Lowest level of a polyomino of 17 squares with repulsive, hard and free walls

· · · A · ·
· · · B · ·
· C D E F ·
· G H I J ·
K L M N O P
· · Q · · ·

In the union of these 17 unit squares, a particle has the energy ∫|∇ψ|² + ∮αψ², so that ∂ψ/∂n + αψ = 0 on the boundary. Here α = 0 (free, or Neumann) along the bottom of KL and the left of Q; α = ∞ (hard, ψ = 0) along the left of CG, the right of AB and the right of FJ; and α = 1 on every other wall. Bound the lowest eigenvalue λ, in the continuum. Which shared edges matter most to the lower bound?

Bounds are rounded outwards (lower ones down, upper ones up). Gaps and losses come from the printed bounds.

Along a straight run of squares, the energy per unit probability is at least the lowest level of an interval with the same length and end coefficients.

direction | runs | length | α at the ends | level ≥
along x | A, B | 1 | 1, ∞ | 4.115
along x | CDEF, GHIJ | 4 | ∞, ∞ | 0.616
along x | KLMNOP | 6 | 1, 1 | 0.157
along x | Q | 1 | 0, 1 | 0.740
along y | ABEIN | 5 | 1, 1 | 0.208
along y | CGL | 3 | 0, 1 | 0.157
along y | DHMQ | 4 | 1, 1 | 0.289
along y | FJO | 3 | 1, 1 | 0.434
along y | K | 1 | 0, 1 | 0.740
along y | P | 1 | 1, 1 | 1.707

No square's two runs are cheaper than L's, so slicing gives λ ≥ 0.314.

From above, try a piecewise bilinear ψ with these corner values:

 ·  ·  ·  0  0  ·  ·
 ·  ·  ·  0  0  ·  ·
 ·  0  7  7  0  0  ·
 ·  0 12 16 10  0  ·
 3  0 17 20 13  0  1
 3 11 17 14  8  3  0
 ·  · 10  6  ·  ·  ·

Summed over A to Q, ∫|∇ψ|² = (0 + 196 + 604 + 334 + 796 + 400 + 1324 + 196 + 328 + 816 + 340 + 1096 + 90 + 436 + 556 + 28 + 412)/6 = 3976/3 and ∫ψ² = (0 + 196 + 1108 + 4132 + 2848 + 400 + 2548 + 9604 + 7996 + 1596 + 790 + 5074 + 10440 + 7024 + 1558 + 46 + 5176)/36 = 15134/9. The integral of ψ² is 1273/3 where α = 1. So λ ≤ 15747/15134 ≤ 1.041.

Hersch's method gives each shared edge its own number p, and adds p∫ψ² over that edge to the energy on one side and −p∫ψ² on the other, which changes nothing in total. Each square then separates into intervals with these Robin coefficients at their ends (α at walls), and λ is at least the lowest square's level. The table gives each interval's two coefficients and its ground state, with rounded constants and coordinates measured within the square, and adds up the exact levels, each rounded down.

square | x ends: ground state | y ends: ground state | level ≥
A | (1, ∞): sin(2.03(1−x)) | (−1.78, 1): cosh(1.81(1−y) + 0.62) | 4.115 − 3.269 = 0.846
B | (1, ∞): sin(2.03(1−x)) | (−1.81, 1.78): cosh(1.81(1−y) + 2.4) | 4.115 − 3.280 = 0.835
C | (∞, −0.74): sin(0.861x) | (−0.44, 1): sin(0.318(1−y) + 0.31) | 0.740 + 0.101 = 0.841
D | (0.74, 0.16): cos(0.879x − 0.70) | (−0.46, 1): sin(0.260(1−y) + 0.25) | 0.773 + 0.067 = 0.840
E | (−0.16, 0.75): cos(0.625x + 0.25) | (−0.41, 1.81): sin(0.666(1−y) + 0.35) | 0.391 + 0.444 = 0.835
F | (−0.75, ∞): sin(0.845(1−x)) | (−0.43, 1): sin(0.343(1−y) + 0.33) | 0.713 + 0.117 = 0.830
G | (∞, −0.44): sin(1.23x) | (−0.72, 0.44): cosh(0.810(1−y) + 0.61) | 1.503 − 0.656 = 0.847
H | (0.44, 0.12): cos(0.717x − 0.55) | (−0.07, 0.46): cos(0.562y + 0.12) | 0.513 + 0.315 = 0.828
I | (−0.12, 0.72): cos(0.653x + 0.18) | (0.04, 0.41): cos(0.636y − 0.063) | 0.425 + 0.404 = 0.829
J | (−0.72, ∞): sin(0.891(1−x)) | (−0.27, 0.43): sin(0.204(1−y) + 0.44) | 0.794 + 0.041 = 0.835
K | (1, −0.44): sin(0.318x + 0.31) | (0, 1): cos(0.860y) | 0.101 + 0.740 = 0.841
L | (0.44, −0.11): cos(0.503x − 0.72) | (0, 0.72): cos(0.759y) | 0.253 + 0.576 = 0.829
M | (0.11, 0.28): cos(0.609x − 0.18) | (0.44, 0.07): cos(0.678y − 0.58) | 0.371 + 0.460 = 0.831
N | (−0.28, 0.61): sin(0.379(1−x) + 0.56) | (1, −0.04): cos(0.830y − 0.88) | 0.143 + 0.688 = 0.831
O | (−0.61, 0.94): sinh(0.469(1−x) + 0.55) | (1, 0.27): cos(1.03y − 0.77) | −0.220 + 1.057 = 0.837
P | (−0.94, 1): sinh(0.929(1−x) + 1.7) | (1, 1): cos(1.31y − 0.65) | −0.864 + 1.707 = 0.843
Q | (0, 1): cos(0.860x) | (1, −0.44): sin(0.318y + 0.31) | 0.740 + 0.101 = 0.841

Hence λ ≥ 0.828, set by H. Subdividing tightens this. Each row below uses the optimal p on its grid for the lower bound, and Rayleigh–Ritz with piecewise biquadratic functions for the upper one. Graded parts grow as 1:3:5:… from both ends.

parts per side | numbers p | functions | lower | upper | gap/upper | time
1 | 22 | 78 | 0.834 | 0.934 | 11% | 6 ms
2 equal | 112 | 294 | 0.858 | 0.921 | 6.8% | 10 ms
4 graded | 496 | 1134 | 0.879 | 0.909 | 3.3% | 40 ms
8 graded | 2080 | 4446 | 0.891 | 0.904 | 1.4% | 0.2 s
16 graded | 8512 | 17598 | 0.8966 | 0.9016 | 0.55% | 1.0 s

The undivided squares give 0.8341 with optimal p. Here one edge at a time is held at p = 0, a plain Neumann cut, and the others are re-optimized.

edge | size of its best p | λ ≥ | loss
M–Q | 0.44 | 0.7610 | 0.0731
G–L | 0.72 | 0.7630 | 0.0711
B–E | 1.81 | 0.7661 | 0.0680
K–L | 0.44 | 0.7708 | 0.0633
I–J | 0.72 | 0.7872 | 0.0469
N–O | 0.61 | 0.7990 | 0.0351
C–D | 0.74 | 0.8008 | 0.0333
D–H | 0.46 | 0.8027 | 0.0314
G–H | 0.45 | 0.8034 | 0.0307
E–F | 0.75 | 0.8108 | 0.0233
O–P | 0.94 | 0.8111 | 0.0230
E–I | 0.41 | 0.8121 | 0.0220
M–N | 0.28 | 0.8134 | 0.0207
C–G | 0.44 | 0.8288 | 0.0053

No other edge costs more than the last row. The largest p, 1.81 at B–E, isn't the most needed: its two squares hold 5.4% of the best trial state, and those of M–Q hold 24%.